Local energies of the spin-1 Heisenberg chain with single-ion anisotropy

Each site n ∈ ℤ has a spin Sₙ of length 1 (ħ = 1), and

H = Σₙ [Sₙ·Sₙ₊₁ − 0.5 (Sᶻₙ)²].

Bound the ground-state energy per site, e, by Barta's inequality with Jastrow functions.

Bounds are rounded outwards (lower ones down, upper ones and ⟨H⟩ up), but values after ≈ are rounded to the nearest. Gaps come from the printed bounds.

Turning S₁, S₃, … by π about z leaves no positive off-diagonal element. The ground state is then nonnegative, so for any ψ > 0, e is an average of the local energy Hψ/ψ per site over configurations, and at least its minimum. For spins of length s and z component m, put ψ = φ Π √binomial(2s, s + m). A step from m to m ± 1 then contributes s ∓ m in place of a square root. In patterns, +, 0 and − are m = 1, 0 and −1.

For φ = 1 the local energy is 0.5 on the repeated pattern +, −1 on 0, −1.25 on +0, −3.5 on +−, −13/6 on ++− and −2.375 on +0+−, and a search of all patterns finds nothing lower than −3.5.

For φ = Πₙ u^((Sᶻₙ)²), lowering Sᶻₙ and raising Sᶻₙ₊₁ multiplies φ by u^(−2Sᶻₙ + 2Sᶻₙ₊₁ + 2) (with the values before the move).

pattern | local energy | at u = 3/2
+ | 0.5 | 0.5000
0 | −u² | −2.2500
+0 | −1.25 | −1.2500
+− | −1.5 − 2u⁻² | −2.3889
+0+− | −1.375 − u⁻² | −1.8194

Each piece of the local energy depends on at most two consecutive spins, so a configuration is a path through overlapping words, and the lowest is a cycle. The table shows a few, including the lowest from a search of them all, the pattern +−, so e ≥ −43/18 ≈ −2.3889. In units of 1/36, the pieces that depend on a word's last spin and on none later add up to 18 on ++, −36 on +0, −86 on +−, −54 on 0+, −81 on 00, −54 on 0−, −86 on −+, −36 on −0, 18 on −−. Each is at least −86.

For φ = Πₙ u^((Sᶻₙ)²) v^(SᶻₙSᶻₙ₊₁), lowering Sᶻₙ and raising Sᶻₙ₊₁ multiplies φ by u^(−2Sᶻₙ + 2Sᶻₙ₊₁ + 2) v^(−Sᶻₙ₋₁ + Sᶻₙ − Sᶻₙ₊₁ + Sᶻₙ₊₂ − 1).

pattern | local energy | at u = 14/13, v = 8/13
+ | 0.5 | 0.5000
0 | −u²v⁻¹ | −1.8846
+0 | −0.25 − v | −0.8654
+− | −1.5 − 2u⁻²v³ | −1.9019
++−− | −0.5 − u⁻²v⁻¹ | −1.9011

With words of four spins, the search finds no cycle below the pattern +−, so e ≥ −2423/1274 ≈ −1.9019.

A matrix-product state of bond dimension 32 gives e ≤ −1.776. Each row below optimizes one factor for every product of z components of its type and of even degree. The factors printed above were simplified, so a row of the same type can do better. A gap is the distance to −1.776 as a fraction of that bound's depth below the infinite-temperature energy of −1/3.

products | factors | e ≥ | gap | some lowest patterns | ⟨H⟩ in ψ | time
one site | 1 | −2.351 | 40% | 0, +− | −1.188 | 0.02 s
pairs, distance ≤ 1 | 2 | −1.898 | 8.5% | 0, +−, ++−− | −1.612 | 0.02 s
pairs, distance ≤ 2 | 3 | −1.898 | 8.5% | 0, +−, ++−− | −1.527 | 0.02 s
pairs, distance ≤ 3 | 4 | −1.842 | 4.6% | 0, +−, ++−− | −1.641 | 0.05 s
pairs, distance ≤ 4 | 5 | −1.842 | 4.6% | 0, +−, ++−− | not computed | 0.4 s
degree ≤ 4, distance ≤ 2 | 8 | −1.862 | 6.0% | 0, +−, ++−− | −1.544 | 0.04 s
degree ≤ 4, distance ≤ 3 | 17 | −1.815 | 2.7% | 0, +−, +++−−− | −1.684 | 0.2 s

So local energies and that state give −1.815 ≤ e ≤ −1.776. The lower bound comes from the optimized factors of the row “degree ≤ 4, distance ≤ 3”, by a separate certificate that is not printed. For comparison, locally translation-invariant density matrices on five spins give e ≥ −1.807 (0.3 s), a gap of 0.031, which is 1.3 times narrower than the 0.039 of local energies. Altogether, with those density matrices, −1.807 ≤ e ≤ −1.776.